One qubit and two modes with longitudinal and transverse coupling

With Pauli matrices X, Y, Z and untruncated oscillators a and b, in units of a's quantum,
H = Z + a†a + 0.5b†b + 0.8Z(a + a†) + 0.4X(b + b†).
Bound the ground energy E from below, by sums of squares and by constraints on the ground state's moments.

Bounds are rounded outwards (lower ones down, upper ones up). Gaps and percentages come from the printed numbers, unless stated otherwise.

H is real and commutes with Z(−1)^(b†b). A Ritz state with up to 10 quanta gives E ≤ −1.67779490, which is S ≈ 0.678 below the uncoupled level at −1.000. Dropping the squares A†A with A = 0.8Z + a and 0.5A†A with A = 0.8X + b leaves −0.96 + Z, so E ≥ −1.9600, a gap of 0.42 S.

Any other squares A†A may be dropped too, if what remains acts on the qubit alone. Letting A combine a, a†, b, b† and qubit operators of the same symmetry gives −1.7163, closing 86% of that gap. Further terms in A, the best pair first, with the runners-up in brackets:
iYb and iYb†: −1.6919, 95% closed (in their place, the pair with iYa would reach about −1.6919 and that with Xb −1.6969).
Za and Za†: −1.67846, 99.8% closed (in their place, the pair with Xb would reach about −1.68824 and that with Xa −1.68965).

Pruned and rounded, such a certificate is H = R + Σ Qᵢⱼvᵢ†vⱼ, with Q positive semidefinite and given by its lower triangle:
v = (1, Z, a, a†, Za, Za†, iYb, iYb†),
Q = [0.299; 0.404, 1.155; 0.025, 0.43, 0.411; 0.144, 0.323, 0.108, 0.098; −0.095, −0.488, −0.096, −0.108, 0.395; 0.142, 0.319, 0.108, 0.096, −0.108, 0.096; 0.079, 0.222, 0.054, 0.07, −0.054, 0.055, 0.466; 0.079, 0.178, 0.07, 0.054, −0.055, 0.054, 0, 0.034].
Expanding reproduces H's terms with oscillators, for example:
Za: −0.095 + 0.142 + 0.43 + 0.323 = 0.8
Xb: 0.222 + 0.178 = 0.4
a†a: 0.411 + 0.098 + 0.395 + 0.096 = 1
b†b: 0.466 + 0.034 = 0.5
a: 0.025 + 0.144 − 0.488 + 0.319 = 0
iYb: 0.079 − 0.079 = 0
a²: 0.108 − 0.108 = 0
Za²: 0.108 − 0.108 = 0
Za†a: −2·0.096 + 2·0.096 = 0
Xab: −0.055 + 0.055 = 0
What remains is R = −1.682, so E ≥ −1.682. This short version closes 99% of the first gap.

Allowing every A that is linear in the oscillators is the same as minimizing ⟨H⟩ over moments of degree 2 with all ⟨A†A⟩ ≥ 0, and gives −1.67795. An eigenstate also has ⟨[H, O]⟩ = 0, which that optimum violates. For example, with shares from unrounded bounds:
[H, Za] = −0.8 − Za − 0.8i(Yab + Yb†a) has the mean 0.0016. Imposed alone, it closes 1.3% of what is left.
[H, iYb] = −0.4Z + 2Xb − 0.5iYb + 1.6(Xab + Xa†b) − 0.8(Zb² + Zb†b) has the mean 0.0022. Imposed alone, it closes under 1% of what is left.
[H, Xb] = −0.4 − 0.5Xb + 2iYb + 1.6i(Yab + Ya†b) has the mean −0.0010. Imposed alone, it closes under 1% of what is left.
A ground state has ⟨O†[H, O]⟩ ≥ 0 as well, since O cannot lower its energy. The cases that limit the fourth moments are
O = a²: ⟨1.6Za†²a + 2a†²a²⟩ ≤ 0.
O = ab: ⟨0.4Xa†b†a + 0.8Za†b†b + 1.5a†b†ab⟩ ≤ 0.
O = b²: ⟨0.8Xb†²b + b†²b²⟩ ≤ 0.

In the table O runs over the products whose commutator fits the degree, and ⟨Oᵢ†[H, Oⱼ]⟩ is a positive matrix.
constraints | moments | lower bound | gap/S | time
degree 2: squares | 17 | −1.67795 | 2.3e-4 | 10 ms
and [H, O] | 17 | −1.67791 | 1.7e-4 | 10 ms
and O†[H, O] | 17 | −1.67791 | 1.7e-4 | 20 ms
degree 4: squares alone | 75 | −1.67795 | 2.3e-4 | 40 ms
and O†[H, O] for O = a², ab, b² | 75 | −1.677811 | 2.4e-5 | 40 ms
and [H, O] | 75 | −1.6778046 | 1.4e-5 | 40 ms
and O†[H, O] | 75 | −1.67779491 | 1.5e-8 | 40 ms
Squares of degree 4 alone gain nothing, as their quartic terms cannot cancel. The solver's residuals are bounded with the ground state's ‖aᵏψ‖ ≤ 0.8ᵏ and ‖bᵏψ‖ ≤ 0.8ᵏ, which follow from taking those powers for O. Maximizing ⟨H⟩ under the last row's constraints gives E ≤ −1.6777938 with no trial state.

With ⟨H⟩ held below the Ritz bound, the sixth row encloses these moments of the equal mixture of ground states:
moment | first row's optimum (uncertified) | proved
⟨Z⟩ | −0.980 | [−0.9800, −0.9799]
⟨Za⟩ | −0.775 | [−0.7752, −0.7751]
⟨Xb⟩ | −0.103 | [−0.1025, −0.1023]
⟨a²⟩ | 0.620 | [0.6201, 0.6202]
⟨a†a⟩ | 0.616 | [0.6159, 0.6161]
⟨b†b⟩ | 0.017 | [0.0166, 0.0168]